The C4–C5 spin correlation in 1,2-azaborine from density matrices under an energy cap

1,2-Azaborine, C₄H₆BN, is the planar ring NH–BH–CH–CH–CH–CH, numbered 1 to 6 in that order. The ring atoms lie on a circle in the yz plane, with z pointing from its centre to N1 and numbers increasing from +z towards +y, and outside bonds are radial. It has N1–B2 = 1.44, B2–C3 = 1.52, C3–C4 = 1.38, C4–C5 = 1.42, C5–C6 = 1.37, C6–N1 = 1.36, N–H = 1.01, B–H = 1.19 and C–H = 1.09 Å. Ĥ is the Coulomb Hamiltonian of 6 π electrons (36 more are frozen) in 6 orbitals: π₁² π₂² π₃² of Hartree–Fock (RHF) in cc-pVDZ, and the 3 virtual π combinations closest to the STO-3G space. Its rounded integrals define a finite-basis problem, not the continuum one. Energies are in mEh, with totals counted from E(RHF) = −234.153 Eh. The Fock levels are π₁ −533 (47% on N1), π₂ −390 (36% on C4), π₃ −299 (30% on C3), π₄ 212 (30% on C4), π₅ 279 (42% on B2) and π₆ 458. Percentages are uncertified weights of orbitals on atoms and, below, of vectors in excitations i → a of the RHF determinant (only the largest are listed).

ψ is the lowest of 175 ¹A′ states (in Cs), and A is the C4–C5 spin correlation, the scalar product of the π spins on the two atoms. Operators are projected on these states. Atomic orbitals are the valence STO-3G functions, projected on the active orbitals and Löwdin-orthogonalized. Enclose ⟨A⟩ in ψ by semidefinite programs over the 372 elements of the one- and two-electron density matrices, given the electron number N, the spin S and an upper bound U on the energy. Bounds are rounded outwards. Widths are taken from the printed bounds; other table entries, intermediate steps and diagnostics use unrounded values.

On the ¹A′ states, verified factorizations give A₋ = −0.75 ≤ A ≤ A₊ = 0.25. Every state has ⟨O†O⟩ ≥ 0 for O ~ aa (D), a†a† (Q) and a†a (G), and ⟨O†O + OO†⟩ ≥ 0 for aaa (T1) and a†aa (T2). For O ~ a†a that keep its spin and spatial symmetry, the eigenstate ψ also obeys 15 Brillouin equations ⟨[Ĥ, O]⟩ = 0 (B) and, being the lowest, stability, ⟨[O†, [Ĥ, O]]⟩ ≥ 0 (St). So ⟨A⟩ lies between the extremes of A over all density matrices that pass these tests and have ⟨Ĥ⟩ ≤ U; no gap is needed. With U = −53.03, from full CI, verified dual solutions give these intervals, whose widths are in units of 0.0414, the distance from RHF's −0.0903 to the uncertified true −0.1317:
conditions | largest block | seconds | energy ≥ | ⟨A⟩ | width
D and occupations ≤ 2 | 21 | 0.35 | −1143 | [−2.25, 1.07] | 80
DQ | 21 | 0.51 | −190 | [−0.76, 0.20] | 23
DQG | 36 | 1.3 | −60.9 | [−0.25, −0.04] | 5.1
DQG + B | 36 | 1.3 | −60.9 | [−0.24, −0.05] | 4.6
DQG + T1 + T2 | 216 | 22 | −53.21 | [−0.148, −0.117] | 0.75
DQG + T1 + T2 + B | 216 | 25 | −53.21 | [−0.146, −0.119] | 0.65

B removes 9.5% of the DQG width. It cannot raise the energy bound, since the relaxed set is closed under orbital rotations. T1 and T2 take the distance from that bound to U from 7.87 to 0.18, for which a square-root law predicts a width of 0.21×√(0.18/7.87) ≈ 0.032; it is 0.031. Keeping occupations between 0 and 2, DQG + B gives [−0.26, −0.03] without D, [−0.26, −0.04] without Q and [−0.73, 0.20] without G.

On states of this N and S, with the squares O†O sorted by O's spin, the DQG certificates read, with rounded multipliers, A + 0.25 ⪰ 0.00646(U − Ĥ) + squares, whose mean in ψ includes 37% from singlet G, 34% from triplet G and 12% from singlet D; and −0.04 − A ⪰ 0.00676(U − Ĥ) + squares, whose mean in ψ includes 40% from singlet G, 35% from triplet G and 8.1% from singlet D. DQG's extreme one-electron density matrices (uncertified) differ most in:
element | at the minimum | in ψ | at the maximum
π₂–π₄ | 0.109 | 0.025 | −0.042
π₃–π₄ | −0.066 | 0.027 | 0.072
π₃–π₅ | 0.097 | 0.024 | −0.030
π₂–π₅ | −0.044 | 0.034 | 0.082
The minimum has |⟨[Ĥ, O]⟩| = 40 for the rotation of π₂ into π₄, and a violated doublet T2 condition, led by a†(π₂) a(π₁) a(π₄). The maximum has |⟨[Ĥ, O]⟩| = 31 for the rotation of π₂ into π₄, and a violated doublet T2 condition, led by a†(π₃) a(π₂) a(π₄).

Looser caps give these intervals, beside the extremes over genuine states under the same cap:
cap U | all ¹A′ states (uncertified) | DQG | DQG + B | DQG + B + St
none | – | [A₋, A₊] | [A₋, A₊] | [A₋, A₊]
0 (RHF) | [−0.41, 0.08] | [−0.44, 0.10] | [−0.41, 0.09] | [−0.41, 0.09]
−50.7 (CISD) | [−0.19, −0.08] | [−0.27, −0.03] | [−0.25, −0.04] | [−0.25, −0.04]
−53.03 (full CI) | [−0.1353, −0.1280] | [−0.25, −0.04] | [−0.24, −0.05] | [−0.24, −0.05]

The RHF value, −0.0903, is first excluded by DQG + T1 + T2, and DQG + T1 + T2 + B proves that correlation in this space lowers ⟨A⟩ by 0.028 to 0.056. ⟨A⟩ is negative, as DQG is the first to prove.